Two unequal rooms joined by one door

The hard box 0 < x < 11, 0 < y < 5 has a thin hard wall at x = 6, open for 1 < y < 2. Bound the lowest levels of the continuum −∇².

Bounds, including those on the lowest level's shift, are rounded outwards (lower ones down, upper ones up). Gaps, percentages and the shift come from the printed numbers.

Without the wall, the first levels are 146π²/3025 = 0.4764 and 221π²/3025 = 0.7211. With the door shut, the first is 61π²/900 = 0.6689399. At energy E, the mode sin qy with q = mπ/5 has κ = √(q² − E), and with unit value at the wall and zero at both ends, its slope drops there by D = κ(coth 6κ + coth 5κ).

Weinstein's method lowers the levels by relaxing ψ = 0 on the wall to the single condition ∫gψ dy = 0. Take g = 1 on (0, 0.75), 7 on (0.75, 1), 12 on (2, 2.25) and 3 on (2.25, 5), so that G = ∫g sin qy dy = [1 + 6 cos(3q/4) − 7 cos(q) + 12 cos(2q) − 9 cos(9q/4) − 3 cos(5q)]/q. At E = 0.659:

m | κ | D | G | G²/D ≤
1 | 0.51402i | −9.733 | 9.523 | −9.317
2 | 0.9592 | 1.919 | −1.4205 | 1.052
3 | 1.701 | 3.402 | 0.785 | 0.182
4 | 2.3786 | 4.757 | −0.702 | 0.104
5 | 3.035 | 6.070 | 3.945 | 2.564
6 | 3.6815 | 7.363 | 1.845 | 0.463
7 | 4.3227 | 8.645 | −0.330 | 0.013
8 | 4.9606 | 9.921 | −4.279 | 1.846
9 | 5.596 | 11.19 | −1.692 | 0.256
10 | 6.231 | 12.46 | 0.477 | 0.019

The later terms add at most 1.986, for a total of at most −0.832. A negative total means that the constraint removes the one level below E, so λ₁ ≥ 0.659. From above, let ψ solve −∇²ψ = Eψ in each room. Across the door it is piecewise linear, with 0 at the ends and 1 at 1.5. Its transform is F = [−2 sin(q) + 4 sin(3q/2) − 2 sin(2q)]/q². At E = 0.666:

m | κ | D | F | F²D ≤
1 | 0.52078386i | −31.705 | 0.4012 | −5.103
2 | 0.9556 | 1.911 | 0.460 | 0.405
3 | 1.699 | 3.398 | 0.143 | 0.070
4 | 2.377 | 4.754 | −0.2572 | 0.315
5 | 3.0337 | 6.067 | −0.4053 | 0.997
6 | 3.6805 | 7.361 | −0.2166 | 0.346
7 | 4.322 | 8.644 | 0.101 | 0.089
8 | 4.95986 | 9.9197 | 0.27238 | 0.736
9 | 5.596 | 11.19 | 0.1974 | 0.437
11 | 6.863 | 13.73 | −0.132 | 0.240

The modes that the table skips have F = 0. The later terms add at most 0.411, for a total of at most −1.057. This has the sign of ∫|∇ψ|² − Eψ², so λ₁ ≤ 0.666. With several functions of each kind the sums become matrices, whose negative eigenvalues count the levels. The first row below starts afresh, with a constant g on each piece of wall and a single hat function in each door, and later rows subdivide these, most finely near the wall's tips.

functions g, ψ | λ₁ | λ₂ | λ₃ | λ₄ | λ₁'s gap/shift | time
2, 1 | 0.652 to 0.666 | 0.767 to 0.784 | 1.402 to 1.476 | 1.754 to 1.847 | 263% | 0.2 s
7, 3 | 0.6625 to 0.6644 | 0.7796 to 0.7823 | 1.463 to 1.472 | 1.838 to 1.845 | 36% | 0.2 s
14, 7 | 0.66337 to 0.66379 | 0.7808 to 0.7814 | 1.466 to 1.469 | 1.841 to 1.843 | 7.9% | 0.2 s
29, 17 | 0.663578 to 0.663612 | 0.7810 to 0.7812 | 1.467 to 1.468 | 1.841 to 1.843 | 0.64% | 0.4 s

The shift of λ₁ from the shut room is 0.005327 to 0.005362, and the table divides by the first. That is 2.8% of what removing the wall would give, with 20% of it open.